Stacking of close-packed layers, with J₁, J₂, J₃, J₄ and J₅

An infinite stack of close-packed layers has each layer in position A, B or C, unlike the one below. Let σᵢ = +1 if the step to layer i is A→B, B→C or C→A, and −1 otherwise. The energy is the sum over i of w = −J₁σᵢ₋₁σᵢ − J₂σᵢ₋₂σᵢ − J₃σᵢ₋₃σᵢ − J₄σᵢ₋₄σᵢ − J₅σᵢ₋₅σᵢ. Bound the least energy per layer, E₀, over all sequences, for (J₁, J₂, J₃, J₄, J₅) = (−6, −6, −3, −3, −1), (3, −2, −3, −2, 3) and (−1, −1, −1, −1, 2).

Call a layer h if its two neighbours have the same position, and c otherwise. Then σ changes sign exactly at the h layers, so the letters fix every term. A sequence is a walk v → v′ on 16 states, the last four symbols, and w(x) is the cost of appending x. For any function u, u(v′) − u(v) telescopes, so E₀ ≥ min [w + u(v′) − u(v)] over all steps. Any cycle's mean cost is an upper bound, and the best u reaches the minimum mean cycle.

For (−6, −6, −3, −3, −1), no step is cheaper than appending h to cccc, so E₀ ≥ −6 − 6 − 3 − 3 − 1 = −19. Howard's policy iteration chooses one step p from each state, at first the cheapest. It keeps the best cycle, reroutes the states that miss it, and solves u(v) = w − (cycle mean) + u(v′) along p. The next round takes the steps of least w + u(v′). The table gives each round's p, after rerouting, and its u.

v | w(c) | w(h) | p₁ | u₁
cccc | 19 | −19 | h | −18
ccch | −7 | 7 | c | −10/3
cchc | 5 | −5 | h | −2/3
cchh | 7 | −7 | h | −16/3
chcc | 11 | −11 | h | −8
chch | 1 | −1 | h | 0
chhc | 13 | −13 | h | −8
chhh | −1 | 1 | c | −8/3
hccc | 17 | −17 | h | −16
hcch | −5 | 5 | c | −4/3
hchc | 7 | −7 | h | −8/3
hchh | 5 | −5 | h | −10/3
hhcc | 13 | −13 | h | −10
hhch | −1 | 1 | c | 2/3
hhhc | 11 | −11 | h | −6
hhhh | 1 | −1 | c | −2/3

Round 1: repeating (hhchch) = 6H gives E₀ ≤ −13/3. Take u = u₁. Then no excess Δ = w + u(v′) − u(v) + 13/3 is negative:

v | u | Δ(c) | Δ(h)
cccc | −18 | 70/3 | 0
ccch | −10/3 | 0 | 28/3
cchc | −2/3 | 2 | 0
cchh | −16/3 | 26/3 | 0
chcc | −8 | 22/3 | 0
chch | 0 | 8/3 | 0
chhc | −8 | 46/3 | 0
chhh | −8/3 | 0 | 22/3
hccc | −16 | 58/3 | 0
hcch | −4/3 | 0 | 16/3
hchc | −8/3 | 6 | 0
hchh | −10/3 | 14/3 | 0
hhcc | −10 | 34/3 | 0
hhch | 2/3 | 0 | 4/3
hhhc | −6 | 34/3 | 0
hhhh | −2/3 | 0 | 10/3

Δ vanishes along chhh → hhhc → hhch → hchc → chch → hchh → chhh, which repeats (chchhh), the polytype 6H with layers ABCBAB, so E₀ = (J₁ + J₂ − J₃ + J₄ + J₅)/3 = −13/3. No other cycle ties. A cheapest fault, …(chchhh) chhh (chchhh)…, pays 4/3 on hhch → hchh. Now vary J₅ alone. As E₀ is concave, certificates at the crossings and limits (not shown) prove the whole table.

a ground state | E₀ | range
(chchh) = 10H | (5J₅ − 12)/5 | J₅ ≤ −12/5
(chchhh) = 6H | (J₅ − 12)/3 | −12/5 ≤ J₅ ≤ −3/5
(chhh) = 8H | (−9 − J₅)/2 | −3/5 ≤ J₅ ≤ 9/5
(cchch) = 15R | (−18 − 5J₅)/5 | J₅ ≥ 9/5

For (3, −2, −3, −2, 3), no step is cheaper than appending c to hcch, so E₀ ≥ −3 − 2 − 3 − 2 − 3 = −13.

v | w(c) | w(h) | p₁ | u₁
cccc | 1 | −1 | h | 14/3
ccch | −7 | 7 | c | −2/3
cchc | −3 | 3 | c | 0
cchh | −3 | 3 | c | 20/3
chcc | 3 | −3 | h | −10/3
chch | −9 | 9 | c | −26/3
chhc | −5 | 5 | c | 10/3
chhh | −1 | 1 | c | 8
hccc | 7 | −7 | h | −4/3
hcch | −13 | 13 | c | −20/3
hchc | −9 | 9 | c | −6
hchh | 3 | −3 | h | 34/3
hhcc | −3 | 3 | c | 2
hhch | −3 | 3 | c | −8/3
hhhc | 1 | −1 | h | 8/3
hhhh | −7 | 7 | c | 2

Round 1: repeating (chc) = 6H gives E₀ ≤ −19/3. Take u = u₁. Then no excess Δ = w + u(v′) − u(v) + 19/3 is negative:

v | u | Δ(c) | Δ(h)
cccc | 14/3 | 22/3 | 0
ccch | −2/3 | 0 | 62/3
cchc | 0 | 0 | 2/3
cchh | 20/3 | 0 | 32/3
chcc | −10/3 | 34/3 | 0
chch | −26/3 | 0 | 106/3
chhc | 10/3 | 0 | 16/3
chhh | 8 | 0 | 4/3
hccc | −4/3 | 58/3 | 0
hcch | −20/3 | 0 | 98/3
hchc | −6 | 0 | 38/3
hchh | 34/3 | 4/3 | 0
hhcc | 2 | 0 | 2/3
hhch | −8/3 | 0 | 70/3
hhhc | 8/3 | 20/3 | 0
hhhh | 2 | 0 | 40/3

Δ vanishes along hcch → cchc → chcc → hcch, which repeats (cch), the polytype 6H with layers ABCACB, so E₀ = (J₂ + 3J₃ + J₄ − J₁ − J₅)/3 = −19/3. No other cycle ties. A cheapest fault, …(cch) chcch (cch)…, pays 2/3 on cchc → chch. Now vary J₄ alone.

a ground state | E₀ | range
(ccch) = 8H | (2J₄ − 3)/2 | J₄ ≤ −25/4
(cch) = 6H | (J₄ − 17)/3 | −25/4 ≤ J₄ ≤ −7/4
(cchch) = 15R | (−33 − J₄)/5 | −7/4 ≤ J₄ ≤ 23/4
(ch) = 4H | −2 − J₄ | J₄ ≥ 23/4

For (−1, −1, −1, −1, 2), no step is cheaper than appending h to hccc, so E₀ ≥ −1 − 1 − 1 − 1 − 2 = −6.

v | w(c) | w(h) | p₁ | u₁ | p₂ | u₂
cccc | 2 | −2 | h | 18/5 | h | 18/5
ccch | 0 | 0 | c | 14/5 | c | 14/5
cchc | 2 | −2 | h | 0 | h | 0
cchh | 0 | 0 | c | 8 | h | 32/5
chcc | 4 | −4 | h | −12/5 | h | −12/5
chch | −2 | 2 | c | −4/5 | c | −4/5
chhc | 0 | 0 | c | 26/5 | c | 22/5
chhh | 2 | −2 | h | 18/5 | h | 18/5
hccc | 6 | −6 | h | −2/5 | h | −2/5
hcch | −4 | 4 | c | −6/5 | c | −6/5
hchc | −2 | 2 | c | −8/5 | c | −8/5
hchh | 4 | −4 | h | 12/5 | h | 12/5
hhcc | 0 | 0 | c | 12/5 | h | 8/5
hhch | 2 | −2 | c | 16/5 | c | 16/5
hhhc | 4 | −4 | h | 2 | h | 2
hhhh | −2 | 2 | c | 14/5 | c | 14/5

Gaps are relative to the full range of the energy per layer, from the minimum to the maximum mean cycle, 24/5.
Round 1: repeating (hcchc) = 15R gives E₀ ≤ −14/5. The worst step, cchh → chhh, gives E₀ ≥ 18/5 − 8 = −22/5, a gap of 33%.
Round 2: repeating (hcchc) = 15R gives E₀ ≤ −14/5. Take u = u₂. Then no excess Δ = w + u(v′) − u(v) + 14/5 is negative:

v | u | Δ(c) | Δ(h)
cccc | 18/5 | 24/5 | 0
ccch | 14/5 | 0 | 32/5
cchc | 0 | 12/5 | 0
cchh | 32/5 | 4/5 | 0
chcc | −12/5 | 44/5 | 0
chch | −4/5 | 0 | 8
chhc | 22/5 | 0 | 8/5
chhh | 18/5 | 16/5 | 0
hccc | −2/5 | 64/5 | 0
hcch | −6/5 | 0 | 72/5
hchc | −8/5 | 0 | 28/5
hchh | 12/5 | 44/5 | 0
hhcc | 8/5 | 4/5 | 0
hhch | 16/5 | 0 | 0
hhhc | 2 | 32/5 | 0
hhhh | 14/5 | 0 | 24/5

Δ vanishes along chch → hchc → chcc → hcch → cchc → chch, which repeats (cchch), the polytype 15R with layers ABCACBCABACABCB, so E₀ = (3J₂ + 3J₃ − J₁ − J₄ − 5J₅)/5 = −14/5. The only other such cycle, (chhhh) = 15R, shares no state with it, so there is no residual entropy. Now vary J₃ alone.

a ground state | E₀ | range
(cch) = 6H | J₃ − 1 | J₃ ≤ −3
(cchch) = 15R | (3J₃ − 11)/5 | −3 ≤ J₃ ≤ −1
(chhhh) = 15R | (−15 − J₃)/5 | −1 ≤ J₃ ≤ 5/3
(chhh) = 8H | (−5 − J₃)/2 | 5/3 ≤ J₃ ≤ 13/3
(chh) = 9R | (−1 − 3J₃)/3 | J₃ ≥ 13/3